One biased qubit and two modes with anisotropic and transverse coupling

With Pauli matrices X, Y, Z and untruncated oscillators a and b, in units of a's quantum,
H = 0.25X + 0.5Z + a†a + 0.5b†b + [(X − 0.5iY)a† + h.c.] + 0.4X(b + b†).
Bound the ground energy E from below, by sums of squares and by constraints on the ground state's moments.

Bounds are rounded outwards (lower ones down, upper ones up). Gaps and percentages come from the printed numbers, unless stated otherwise.

H is real. A Ritz state with up to 16 quanta gives E ≤ −1.63915053, which is S ≈ 1.08 below the uncoupled level at −0.559. Dropping the squares A†A with A = X − 0.5iY + a and 0.5A†A with A = 0.8X + b leaves −1.57 + 0.25X − 0.5Z, so E ≥ −2.1291, a gap of 0.45 S.

Any other squares A†A may be dropped too, if what remains acts on the qubit alone. Letting A combine a, a†, b, b† and qubit operators of the same symmetry gives −1.7756, closing 72% of that gap. Further terms in A, the best pair first, with the runners-up in brackets:
Za and Za†: −1.6690, 94% closed (in their place, the pair with Zb would reach about −1.7078 and that with iYa −1.7526).
iYa and iYa†: −1.6512, 98% closed (in their place, the pair with Xa would reach about −1.6512 and that with Xb −1.6618).
Zb and Zb†: −1.6492, 98% closed (in their place, the pair with Xb would reach about −1.6496 and that with Xa −1.6498).
iYb and iYb†: −1.6424, 99% closed (in their place, the pair with Xb would reach about −1.6466 and that with Xa −1.6486).

Pruned and rounded, such a certificate is H = R + Σ Qᵢⱼvᵢ†vⱼ, with Q positive semidefinite and given by its lower triangle:
v = (X, iY, Z, a, a†, b, iYa, iYa†, Za, Za†),
Q = [0.434; −0.168, 0.921; 0.067, 0.029, 0.066; 0.15, −0.273, 0.08, 0.224; −0.03, 0.212, 0.014, −0.062, 0.055; 0.4, 0, 0, 0, 0, 0.5; 0.131, −0.304, 0.057, 0.208, −0.075, 0, 0.204; −0.037, 0.249, 0.015, −0.075, 0.063, 0, −0.088, 0.075; −0.064, 0.484, 0.036, −0.082, 0.098, 0, −0.096, 0.116, 0.315; −0.049, 0.324, 0.019, −0.098, 0.082, 0, −0.116, 0.096, 0.15, 0.127].
Expanding reproduces H's terms with oscillators, for example:
Xa: 0.15 − 0.03 + 0.484 + 0.324 + 0.057 + 0.015 = 1
iYa: 0.064 − 0.049 + 0.273 + 0.212 = 0.5
Xb: 0.4
a†a: 0.224 + 0.055 + 0.204 + 0.075 + 0.315 + 0.127 = 1
b†b: 0.5
a: −0.304 + 0.249 + 0.036 + 0.019 = 0
Za: −0.131 + 0.037 + 0.08 + 0.014 = 0
a²: −0.062 − 0.088 + 0.15 = 0
Xa²: −0.116 + 0.116 = 0
Xa†a: −2·0.096 + 2·0.096 = 0
What remains is R = −1.678, so E ≥ −1.678. This short version closes 92% of the first gap.

Allowing every A that is linear in the oscillators is the same as minimizing ⟨H⟩ over moments of degree 2 with all ⟨A†A⟩ ≥ 0, and gives −1.6423. An eigenstate also has ⟨[H, O]⟩ = 0, which that optimum violates. Of the most violated cases, these four gain most, with shares from unrounded bounds:
[H, Xa] = −1 − 0.5Z − Xa + iYa + Za² − Za†a has the mean 0.059. Imposed alone, it closes 36% of what is left.
[H, Za] = 0.5X − iY − 0.5iYa − Za − Xa² + Xa†a − 2i(Ya² + Ya†a) − 0.8i(Yab + Yb†a) has the mean −0.096. Imposed alone, it closes 26% of what is left.
[H, Xb] = −0.4 − 0.5Xb + iYb + Zab − Za†b has the mean 0.028. Imposed alone, it closes 17% of what is left.
[H, Zb] = −0.4iY − 0.5iYb − 0.5Zb − Xab + Xa†b − 2i(Yab + Ya†b) − 0.8i(Yb² + Yb†b) has the mean −0.055. Imposed alone, it closes 10% of what is left.
A ground state has ⟨O†[H, O]⟩ ≥ 0 as well, since O cannot lower its energy. The cases that limit the fourth moments are
O = a²: ⟨2Xa†²a − iYa†²a + 2a†²a²⟩ ≤ 0.
O = ab: ⟨0.4Xa†b†a + Xa†b†b − 0.5iYa†b†b + 1.5a†b†ab⟩ ≤ 0.
O = b²: ⟨0.8Xb†²b + b†²b²⟩ ≤ 0.

In the table O runs over the products whose commutator fits the degree, and ⟨Oᵢ†[H, Oⱼ]⟩ is a positive matrix.
constraints | moments | lower bound | gap/S | time
degree 2: squares | 32 | −1.6423 | 0.0029 | 10 ms
and [H, O] | 32 | −1.63980 | 6.0e-4 | 20 ms
and O†[H, O] | 32 | −1.63980 | 6.0e-4 | 20 ms
degree 4: squares alone | 145 | −1.6423 | 0.0029 | 80 ms
and O†[H, O] for O = a², ab, b² | 145 | −1.63964 | 4.5e-4 | 60 ms
and [H, O] | 145 | −1.63928 | 1.2e-4 | 70 ms
and O†[H, O] | 145 | −1.63915075 | 2.0e-7 | 0.2 s
Squares of degree 4 alone gain nothing, as their quartic terms cannot cancel. The solver's residuals are bounded with the ground state's ‖aᵏψ‖ ≤ 1.5ᵏ and ‖bᵏψ‖ ≤ 0.8ᵏ, which follow from taking those powers for O. Maximizing ⟨H⟩ under the last row's constraints gives E ≤ −1.63876 with no trial state.

With ⟨H⟩ held below the Ritz bound, the sixth row encloses these moments of the equal mixture of ground states:
moment | first row's optimum (uncertified) | proved
⟨X⟩ | −0.933 | [−0.974, −0.971]
⟨Z⟩ | −0.113 | [−0.1225, −0.1217]
⟨Xa⟩ | −0.960 | [−0.9560, −0.9551]
⟨iYa⟩ | −0.091 | [−0.0814, −0.0804]
⟨Xb⟩ | −0.760 | [−0.766, −0.763]
⟨a²⟩ | 0.914 | [0.914, 0.916]
⟨a†a⟩ | 0.967 | [0.964, 0.966]
⟨b†b⟩ | 0.597 | [0.607, 0.609]